A moment bootstrap for the Kondo–Hubbard model on the sawtooth chain at n = 1

Spin-½ electrons move on an infinite one-dimensional lattice with sites A and B in each cell. Each site i also has a localized spin ½, labelled i′. Each cell's bonds, with the far end's cell offset in brackets, are of two types:
  α (base): A–A(1), with t = 1
  β (teeth): A–B, B–A(1), with t = 1.5
Coordination numbers are 4 for A, and 2 for B.

  H = −Σ_bonds t T_ij + Σ_sites [U d_i + J_K S_i·S_i′],

with T_ij = Σ_σ (c†_iσ c_jσ + h.c.), n_i = n_i↑ + n_i↓, d_i = n_i↑ n_i↓ and S_i the spin at i. Here U = 5 and J_K = 1.5. There is n = 1 electron per site, and e is the ground-state energy per site. Which families of operators raise the lower bound on e most?

Bounds on e are rounded outwards (lower ones down, upper ones up). Gaps and percentages come from the rounded bounds.

For any operators O_a, the matrix ⟨O_a† O_b⟩ is positive semidefinite. The expectation values (moments) of a ground state averaged over the symmetries of H obey this. So the least energy of all symmetric moments that do, and that have the given density, is a lower bound, which a sum of squares certifies. Sites are named by position, so B1 is site B of cell 1. The equations of motion
  [c↑(A1), H] = −[c↑(A0) + c↑(A2)] − 1.5 [c↑(B0) + c↑(B1)] + 5 n↓(A1) c↑(A1) + 0.75(S(A1′)·σ c(A1))↑,
  [c↑(B0), H] = −1.5 [c↑(A0) + c↑(A1)] + 5 n↓(B0) c↑(B0) + 0.75(S(B0′)·σ c(B0))↑
suggest which O to try, with σ the Pauli matrices.

Positive density matrices on single bonds, kept throughout, give e ≥ −3.0603. At that optimum the amplitudes g = ⟨c†_i↑ c_j↑⟩ around the unprimed orbital of site A have Σg² = 4 × 0.4506² ≈ 0.812, above Pauli's limit ⟨n↑⟩(1 − ⟨n↑⟩) = 0.500 × 0.500 ≈ 0.250. Operators are taken from windows: those of radius 0 to 2, counted in bonds, around the site B0 hold 1, 3 and 7 sites. Taking as O every c_i and c†_i in the largest window gives −2.4975. That optimum has Σg² = 2 × 0.2392² + 2 × 0.2443² ≈ 0.234. The orbital is empty, spin up, spin down or doubly occupied with probabilities 0.0630, 0.4407, 0.4407 and 0.0556, for which Cauchy–Schwarz allows 0.4407(√0.0630 + √0.0556)² ≈ 0.104, so no state has these moments. Adding b_iσ = (2n_i,−σ − 1)c_iσ and S_i′ c_i gives −1.7891. With windows of radius 0, 1 and 2 this bound is −3.0603, −1.9052 and −1.7891.

Upper bounds come from trial states. Uncorrelated sites, filled at random so as to minimize just the on-site terms, have energy −1.125. A Fermi sea among frozen local spins (hardly any net spin) gives e ≤ −1.1198. Matrix-product states of bond dimension 16, 40 and 100 give e ≤ −1.5827, −1.5849 and −1.5850. A gap is the distance from a lower bound to −1.5850, relative to the energy −1.125 + 1.5850 = 0.4600 gained over the uncorrelated sites.

Each round now tries every remaining family and keeps the best. One-site operators fill the window of radius 2, and the others that of radius 1, which has 3 bonds. Here a pair i, j is a bond; a triple i, j, k is any three connected sites; ñ_i = n_i − 1. Adjoints and all spin components are included, and an index may be primed. A ground state also has ⟨[H, O]⟩ = 0, which is tried for number-conserving O of low degree whose equation needs no new moments. Each entry is the rise of the rounded lower bound, in percent of the distance 0.2041 from −1.7891 to the upper bound, and 0 stands for anything under 0.05.
family | new moments at first | round 1 | round 2 | round 3 | round 4 | round 5 | round 6
{n_i, n_i², S_i S_i′, S_i, c†_i c_j} | 123 | 20.0 | 0.9 | 0.1 | 0.3 | 0.8 | 0.5
{c_i c_i, c_i c_j} | 18 | 4.5 | 0.1 | 0 | 0.6 | 0.3 | 0
ñ_i c_j | 46 | 10.7 | 3.0 | 0.8 | 1.1 | 3.1 | kept
S_i c_j | 128 | 47.2 | kept | kept | kept | kept | kept
c†_i c_j c_j | 49 | 5.4 | 2.0 | 0.9 | 1.8 | kept | kept
S_i S_j | 26 | 0 | 0 | 0 | 0 | 0 | 0
ñ_i ñ_j | 2 | 0 | 0 | 0 | 0 | 0 | 0
S_i b_j | 140 | 34.1 | 8.7 | kept | kept | kept | kept
c†_i c_j c_k | 63 | 0 | 2.0 | 1.2 | 1.8 | 1.9 | 2.7
ñ_i ñ_j c_k | 43 | 0 | 0 | 0 | 0 | 0 | 0.1
⟨[H, O]⟩ = 0 | 0 | 0.8 | 5.0 | 3.0 | kept | kept | kept
Once S_i c_j is in, the gain from ⟨[H, O]⟩ = 0 grows from 0.8% to 5.0%. Once c†_i c_j c_j is in, the gain from ñ_i c_j grows from 1.1% to 3.1%. Most of what S_i b_j offered in round 1 is also supplied by S_i c_j. Most of what {n_i, n_i², S_i S_i′, S_i, c†_i c_j} offered in round 1 is also supplied by S_i c_j.

In the ladder each row adds to those above it. The last columns are some uncertified means at one optimum. Sums and limits use their unrounded values.
added | moments | largest matrix | seconds for this solve alone | lower bound | gap | S_i·S_i′ on A | d_i on A | S_i·S_i′ on B | T_ij on α | T_ij on β | Σg² | its Cauchy–Schwarz limit
bonds only | 88 | 10 | <0.1 | −3.0603 | 321% | −0.177 | 0.162 | −0.177 | 1.802 | 1.802 | 0.812 | 0.219
c_i | 94 | 10 | <0.1 | −2.4975 | 198% | −0.566 | 0.056 | −0.566 | 0.957 | 0.977 | 0.234 | 0.104
{b_i, S_i′ c_i} | 136 | 21 | 0.1 | −1.7891 | 44% | −0.515 | 0.064 | −0.582 | 0.441 | 0.706 | 0.087 | 0.121
S_i c_j | 264 | 33 | 0.2 | −1.6927 | 23% | −0.531 | 0.073 | −0.568 | 0.414 | 0.674 | 0.078 | 0.124
S_i b_j | 411 | 45 | 0.4 | −1.6750 | 20% | −0.538 | 0.074 | −0.574 | 0.393 | 0.665 | 0.075 | 0.127
⟨[H, O]⟩ = 0 | 411 | 45 | 0.4 | −1.6689 | 18% | −0.559 | 0.064 | −0.588 | 0.354 | 0.628 | 0.065 | 0.115
c†_i c_j c_j | 467 | 51 | 0.4 | −1.6652 | 17% | −0.566 | 0.063 | −0.593 | 0.347 | 0.622 | 0.063 | 0.113
ñ_i c_j | 519 | 57 | 0.4 | −1.6589 | 16% | −0.572 | 0.065 | −0.599 | 0.347 | 0.611 | 0.062 | 0.115
c†_i c_j c_k | 564 | 63 | 0.5 | −1.6534 | 15% | −0.580 | 0.064 | −0.602 | 0.341 | 0.601 | 0.060 | 0.113
all the others at once | 859 | 66 | 1 | −1.6520 | 15% | −0.579 | 0.065 | −0.600 | 0.344 | 0.604 | 0.060 | 0.115
A spin with four neighbours has Σ_j S_i·S_j ≥ −1.5. In the row 'bonds only', the unprimed orbital of site A holds a spin with probability 0.676, which allows −1.014, yet the sum is −1.830. The later rows respect this to 0.01 on that orbital.

From the bound −1.6534 after round 6, leaving out {b_i, S_i′ c_i} costs 0.1388; c_i costs 0.1216; S_i c_j costs 0.0376; ⟨[H, O]⟩ = 0 costs 0.0145; ñ_i c_j costs 0.0079; c†_i c_j c_j costs 0.0068; c†_i c_j c_k costs 0.0055; S_i b_j costs 0.0052.

The gap 0.0670 of the best bound splits among the terms of H by the difference of their uncertified means:
term | coefficient per site | mean in the bound | in the best trial state | part of the gap
S_i·S_i′ on A | 0.75 | −0.5789 | −0.5770 | 0.001
d_i on A | 2.5 | 0.0648 | 0.0743 | 0.024
S_i·S_i′ on B | 0.75 | −0.5995 | −0.6063 | −0.005
d_i on B | 2.5 | 0.0590 | 0.0569 | −0.005
T_ij on α bonds | −0.5 | 0.3435 | 0.2934 | 0.025
T_ij on β bonds | −1.5 | 0.6037 | 0.5858 | 0.027

Result: −1.6520 ≤ e ≤ −1.5850, a gap of 15%.